Five strictly correlated electrons in a row of three model atoms

On a continuous line, the density ρ is a sum of normalized peaks, with weights 3.25 for exp(−|x|), 0.75 for exp(−1.5|x − 2|) and 1 for exp(−1.5|x − 7|). Pairs at distance d repel with w = 1/d. V is the least mean repulsion of any plan, a joint distribution of the five positions with density ρ.

Bounds on the repulsion are rounded outwards (lower ones down, upper ones up), but the terms of a sum to the nearest. Gaps come from the printed numbers.

Let N(x) be the mean number to the left of x. For falling, convex w, Seidl's plan is optimal (Colombo, De Pascale and Di Marino): draw t uniformly from (0, 1), and put the electrons where N(x) = t, t + 1, t + 2, t + 3 and t + 4. It keeps the count in every interval as steady as whole numbers allow. Here the electrons' territories meet at x = −0.49, 0.24, 1.40 and 4.81.

To bound its energy, cut t into K equal slices. Since w is convex, a pair's mean repulsion in a slice is at least w at its mean distance (Jensen), and at most the chord of w there, drawn across all distances that the positions' ranges allow (w at the least, if they are unbounded). For K = 5, with the chords from unrounded positions:
t | ranges of the positions | mean positions | repulsion ≥ | ≤
0 to 0.2 | −∞ to −2.10, −0.49 to −0.31, 0.24 to 0.40, 1.40 to 1.71, 4.81 to 6.40 | −3.10, −0.40, 0.32, 1.56, 5.85 | 0.370 + 0.292 + 0.215 + 0.112 + 1.389 + 0.510 + 0.160 + 0.806 + 0.181 + 0.233 ≥ 4.26 | 4.91
0.2 to 0.4 | −2.10 to −1.41, −0.31 to −0.16, 0.40 to 0.60, 1.71 to 1.99, 6.40 to 6.85 | −1.71, −0.23, 0.50, 1.86, 6.65 | 0.676 + 0.452 + 0.280 + 0.120 + 1.370 + 0.478 + 0.145 + 0.735 + 0.163 + 0.209 ≥ 4.62 | 4.82
0.4 to 0.6 | −1.41 to −1.00, −0.16 to −0.03, 0.60 to 0.82, 1.99 to 2.30, 6.85 to 7.15 | −1.19, −0.09, 0.71, 2.14, 7.00 | 0.909 + 0.526 + 0.300 + 0.122 + 1.250 + 0.448 + 0.141 + 0.699 + 0.159 + 0.206 ≥ 4.76 | 4.94
0.6 to 0.8 | −1.00 to −0.72, −0.03 to 0.10, 0.82 to 1.09, 2.30 to 2.84, 7.15 to 7.61 | −0.853, 0.035, 0.953, 2.541, 7.356 | 1.126 + 0.554 + 0.295 + 0.122 + 1.089 + 0.399 + 0.137 + 0.630 + 0.156 + 0.208 ≥ 4.71 | 4.90
0.8 to 1 | −0.72 to −0.49, 0.10 to 0.24, 1.09 to 1.40, 2.84 to 4.81, 7.61 to ∞ | −0.601, 0.169, 1.242, 3.525, 8.282 | 1.2987 + 0.5426 + 0.2424 + 0.1126 + 0.9320 + 0.2980 + 0.1233 + 0.4380 + 0.1420 + 0.2102 ≥ 4.33 | 4.80

Averaging over the slices, with the last upper bound standing for V in gap/V:
K | V ≥ | V ≤ | gap/V | time
1 | 4.28 | no bound | – | 0.02 s
2 | 4.46 | 6.59 | 47% | 0.02 s
5 | 4.536 | 4.874 | 7.4% | 0.04 s
20 | 4.5640 | 4.5919 | 0.61% | 0.1 s
100 | 4.56626 | 4.56841 | 0.047% | 0.6 s
500 | 4.566447 | 4.566674 | 0.0050% | 3 s

The dual certificate is the Kantorovich potential u, whose slope at x is the leftward force from the other electrons when one is at x. With u(−∞) = 0, uncertified and from unrounded positions:
x | ρ | N(x) | the others | u′ | u
−5 | 0.011 | 0.011 | −0.5, 0.2, 1.4, 5.0 | 0.12 | 0.67
−4 | 0.030 | 0.030 | −0.5, 0.3, 1.4, 5.3 | 0.18 | 0.82
−3 | 0.081 | 0.081 | −0.4, 0.3, 1.5, 5.8 | 0.30 | 1.05
−2 | 0.22 | 0.221 | −0.3, 0.4, 1.7, 6.5 | 0.60 | 1.48
−1 | 0.60 | 0.602 | 0.0, 0.8, 2.3, 7.2 | 1.46 | 2.43
0 | 1.7 | 1.644 | −0.9, 0.9, 2.4, 7.2 | 0.35 | 4.13
1 | 0.72 | 2.736 | −0.8, 0.1, 2.6, 7.4 | −1.03 | 3.02
2 | 0.78 | 3.405 | −1.4, −0.2, 0.6, 6.9 | −0.77 | 2.12
3 | 0.21 | 3.837 | −0.7, 0.1, 1.1, 7.7 | −0.44 | 1.50
4 | 0.066 | 3.957 | −0.5, 0.2, 1.3, 8.6 | −0.21 | 1.19
5 | 0.055 | 4.010 | −5.1, −0.5, 0.2, 1.4 | −0.17 | 1.02
6 | 0.17 | 4.107 | −2.7, −0.4, 0.3, 1.6 | −0.12 | 0.88
7 | 0.75 | 4.498 | −1.2, −0.1, 0.7, 2.1 | −0.10 | 0.78
8 | 0.17 | 4.888 | −0.6, 0.2, 1.2, 3.3 | −0.10 | 0.68
9 | 0.038 | 4.975 | −0.5, 0.2, 1.4, 4.3 | −0.09 | 0.58

Moving the peaks, with their shapes fixed (K = 200):
centres | V ≥ | V ≤
0, 1, 3.5 | 6.0242 | 6.0254
0, 1.5, 5.25 | 5.12015 | 5.12104
0, 3, 10.5 | 3.92807 | 3.92880
0, 4, 14 | 3.59221 | 3.59298